Do the charges −1, −1.05 and 3/2 bind at masses 1, 1 and 0.1?

In the 3D continuum (ħ = 1), three particles with masses 1, 1 and 0.1 and charges −1, −1.05 and 3/2 have
H = p₁²/2 + p₂²/2 + 5p₃² + 1.05/r₁₂ − 3/(2r₁₃) − 1.575/r₂₃.
E is the bottom of the spectrum at zero total momentum, with no exchange symmetry imposed.

Final and intermediate bounds are rounded outwards (lower ones down, upper ones up), with their coefficients rounded in the safe direction. Percentages come from the printed numbers.

1. The threshold. The atom 13 has reduced mass 1/11 and energy −9/88 and the atom 23 has reduced mass 1/11 and energy −3969/35200, so binding means E < −3969/35200 ≈ −0.11276. Far away, particle 1 feels −0.45/r, which guarantees some binding but not how much.

2. One exponential. Any state's mean energy bounds E from above. Put r₁₂ = x + y, r₁₃ = x + z, r₂₃ = y + z, with volume r₁₂r₁₃r₂₃ dx dy dz. For the weight exp(−αx − βy − γz), let Π = αβγ. In units of 1/Π³, the overlap (the integral of 1) is 2(α + β + γ)(αβ + αγ + βγ) − 4Π, and the integral of 1/r₁₂ is 2α²β² + (α + β + γ)Π. By parts, ψ = e^(−F) has ⟨p²⟩ = ⟨∇²F⟩/2. Between two exponentials with exponents a, b and a′, b′ at a particle, its p² gives (a + b)(a′ + b′) − (ab′ + a′b)(1 − cos θ), with θ the angle there, and the integral of 1 − cos θ₁ is 4α²(β + γ). Take ψ = exp(−r₁₂/2 − 3r₁₃/2 − 2r₂₃).
ψ² has (α, β, γ) = (4, 5, 7), Π = 140 and overlap 2·16·83 − 4·140 = 2096. 1/r₁₂ gives 2·20² + 2240 = 3040, 1/r₁₃ gives 2·28² + 2240 = 3808 and 1/r₂₃ gives 2·35² + 2240 = 4690.
Then p₁² gives (1/2)·3040 + (3/2)·3808 = 7232, p₂² gives (1/2)·3040 + 2·4690 = 10900 and p₃² gives (3/2)·3808 + 2·4690 = 15092. The kinetic energy is (1/2)·7232 + (1/2)·10900 + 5·15092 = 84526 and the net attraction is −1.05·3040 + (3/2)·3808 + 1.575·4690 = 39627/4.
Multiplying the exponents by λ gives ⟨H⟩ ≤ 40.3273λ² − 4.72650λ. At λ ≈ 0.05860, E ≤ −4.72650²/(4·40.3273) ≤ −0.13849. That is 22.8% below −3969/35200.

3. Two exponentials. Take ψ = φ + 0.8χ, with φ = exp(−2r₁₂ − 8r₁₃ − 3r₂₃) and χ = exp(−2r₁₂ − 2r₁₃ − 8r₂₃).
φ² has (α, β, γ) = (20, 10, 22), Π = 4400 and overlap 2·52·860 − 4·4400 = 71840. 1/r₁₂ gives 2·200² + 228800 = 308800, 1/r₁₃ gives 2·440² + 228800 = 616000 and 1/r₂₃ gives 2·220² + 228800 = 325600.
Then p₁² gives 2·308800 + 8·616000 = 5545600, p₂² gives 2·308800 + 3·325600 = 1594400 and p₃² gives 8·616000 + 3·325600 = 5904800. The kinetic energy is (1/2)·5545600 + (1/2)·1594400 + 5·5904800 = 33094000 and the net attraction is −1.05·308800 + (3/2)·616000 + 1.575·325600 = 1112580.
φχ has (α, β, γ) = (14, 15, 21), Π = 4410 and overlap 2·50·819 − 4·4410 = 64260. 1/r₁₂ gives 2·210² + 220500 = 308700, 1/r₁₃ gives 2·294² + 220500 = 393372 and 1/r₂₃ gives 2·315² + 220500 = 418950. The three 1 − cos θ give 28224, 31500 and 51156.
Then p₁² gives 40·64260 − 20·28224 = 2005920, p₂² gives 50·64260 − 22·31500 = 2520000 and p₃² gives 110·64260 − 70·51156 = 3487680. The kinetic energy is (1/2)·2005920 + (1/2)·2520000 + 5·3487680 = 19701360 and the net attraction is −1.05·308700 + (3/2)·393372 + 1.575·418950 = 3703077/4.
χ² has (α, β, γ) = (8, 20, 20), Π = 3200 and overlap 2·48·720 − 4·3200 = 56320. 1/r₁₂ gives 2·160² + 153600 = 204800, 1/r₁₃ gives 2·160² + 153600 = 204800 and 1/r₂₃ gives 2·400² + 153600 = 473600.
Then p₁² gives 2·204800 + 2·204800 = 819200, p₂² gives 2·204800 + 8·473600 = 4198400 and p₃² gives 2·204800 + 8·473600 = 4198400. The kinetic energy is (1/2)·819200 + (1/2)·4198400 + 5·4198400 = 23500800 and the net attraction is −1.05·204800 + (3/2)·204800 + 1.575·473600 = 838080.
Relative to φ², the other two have the weights 1.6·(440/441)³ ≈ 1.5891403 and 0.64·(11/8)³ = 1.66375. The sums are about 267660.6 for the norm, 103501700 for the kinetic energy and 3978113 for the attraction.
Multiplying the exponents by λ gives ⟨H⟩ ≤ 386.691λ² − 14.8625λ. At λ ≈ 0.01922, E ≤ −14.8625²/(4·386.691) ≤ −0.14281.

Result: E ≤ −0.14281. The system is bound by at least 0.14281 − 3969/35200 ≥ 0.03005, or about 26.7% of the atom's binding energy. A large basis gives −0.15189 (uncertified), so the proof finds about 77% of the binding.
Step 3's state has ⟨1/r₁₂⟩ ≤ 0.0819, ⟨1/r₁₃⟩ ≈ 0.114 and ⟨1/r₂₃⟩ ≈ 0.128. So it stays below −3969/35200 while the coefficient of 1/r₁₂ is under 1.05 + 0.03005/0.0819 ≥ 1.41.

Second case. Three particles with masses 1, 1 and 0.1 and charges −1, −1.1 and 3/2 have
H = p₁²/2 + p₂²/2 + 5p₃² + 1.1/r₁₂ − 3/(2r₁₃) − 1.65/r₂₃.

1. The threshold. The atom 13 has reduced mass 1/11 and energy −9/88 and the atom 23 has reduced mass 1/11 and energy −0.12375, so binding means E < −0.12375. Far away, particle 1 feels −0.4/r, which guarantees some binding but not how much.

2. One exponential. Take ψ = exp(−r₁₂ − 5r₁₃/2 − 7r₂₃/2).
ψ² has (α, β, γ) = (7, 9, 12), Π = 756 and overlap 2·28·255 − 4·756 = 11256. 1/r₁₂ gives 2·63² + 21168 = 29106, 1/r₁₃ gives 2·84² + 21168 = 35280 and 1/r₂₃ gives 2·108² + 21168 = 44496.
Then p₁² gives 29106 + (5/2)·35280 = 117306, p₂² gives 29106 + (7/2)·44496 = 184842 and p₃² gives (5/2)·35280 + (7/2)·44496 = 243936. The kinetic energy is (1/2)·117306 + (1/2)·184842 + 5·243936 = 1370754 and the net attraction is −1.1·29106 + (3/2)·35280 + 1.65·44496 = 94321.8.
Multiplying the exponents by λ gives ⟨H⟩ ≤ 121.780λ² − 8.37969λ. At λ ≈ 0.03441, E ≤ −8.37969²/(4·121.780) ≤ −0.14415. That is 16.5% below −0.12375.

3. Two exponentials. Take ψ = φ + 0.9χ, with φ = exp(−r₁₂ − 6r₁₃ − 3r₂₃) and χ = exp(−2r₁₂ − r₁₃ − 7r₂₃).
φ² has (α, β, γ) = (14, 8, 18), Π = 2016 and overlap 2·40·508 − 4·2016 = 32576. 1/r₁₂ gives 2·112² + 80640 = 105728, 1/r₁₃ gives 2·252² + 80640 = 207648 and 1/r₂₃ gives 2·144² + 80640 = 122112.
Then p₁² gives 105728 + 6·207648 = 1351616, p₂² gives 105728 + 3·122112 = 472064 and p₃² gives 6·207648 + 3·122112 = 1612224. The kinetic energy is (1/2)·1351616 + (1/2)·472064 + 5·1612224 = 8972960 and the net attraction is −1.1·105728 + (3/2)·207648 + 1.65·122112 = 396656.
φχ has (α, β, γ) = (10, 13, 17), Π = 2210 and overlap 2·40·521 − 4·2210 = 32840. 1/r₁₂ gives 2·130² + 88400 = 122200, 1/r₁₃ gives 2·170² + 88400 = 146200 and 1/r₂₃ gives 2·221² + 88400 = 186082. The three 1 − cos θ give 12000, 18252 and 26588.
Then p₁² gives 21·32840 − 13·12000 = 533640, p₂² gives 36·32840 − 13·18252 = 944964 and p₃² gives 72·32840 − 45·26588 = 1168020. The kinetic energy is (1/2)·533640 + (1/2)·944964 + 5·1168020 = 6579402 and the net attraction is −1.1·122200 + (3/2)·146200 + 1.65·186082 = 391915.3.
χ² has (α, β, γ) = (6, 18, 16), Π = 1728 and overlap 2·40·492 − 4·1728 = 32448. 1/r₁₂ gives 2·108² + 69120 = 92448, 1/r₁₃ gives 2·96² + 69120 = 87552 and 1/r₂₃ gives 2·288² + 69120 = 235008.
Then p₁² gives 2·92448 + 87552 = 272448, p₂² gives 2·92448 + 7·235008 = 1829952 and p₃² gives 87552 + 7·235008 = 1732608. The kinetic energy is (1/2)·272448 + (1/2)·1829952 + 5·1732608 = 9714240 and the net attraction is −1.1·92448 + (3/2)·87552 + 1.65·235008 = 417398.4.
Relative to φ², the other two have the weights 1.8·(1008/1105)³ ≈ 1.366366694 and 0.81·(7/6)³ = 1.28625. The sums are about 119183.722 for the norm, 30457777.0 for the kinetic energy and 1469034.70 for the attraction.
Multiplying the exponents by λ gives ⟨H⟩ ≤ 255.554λ² − 12.3257λ. At λ ≈ 0.02412, E ≤ −12.3257²/(4·255.554) ≤ −0.14862.

Result: E ≤ −0.14862. The system is bound by at least 0.14862 − 0.12375 = 0.02487, or about 20.1% of the atom's binding energy. A large basis gives −0.15792 (uncertified), so the proof finds about 73% of the binding.
Step 3's state has ⟨1/r₁₂⟩ ≤ 0.0793, ⟨1/r₁₃⟩ ≈ 0.105 and ⟨1/r₂₃⟩ ≈ 0.137. So it stays below −0.12375 while the coefficient of 1/r₁₂ is under 1.1 + 0.02487/0.0793 ≥ 1.41.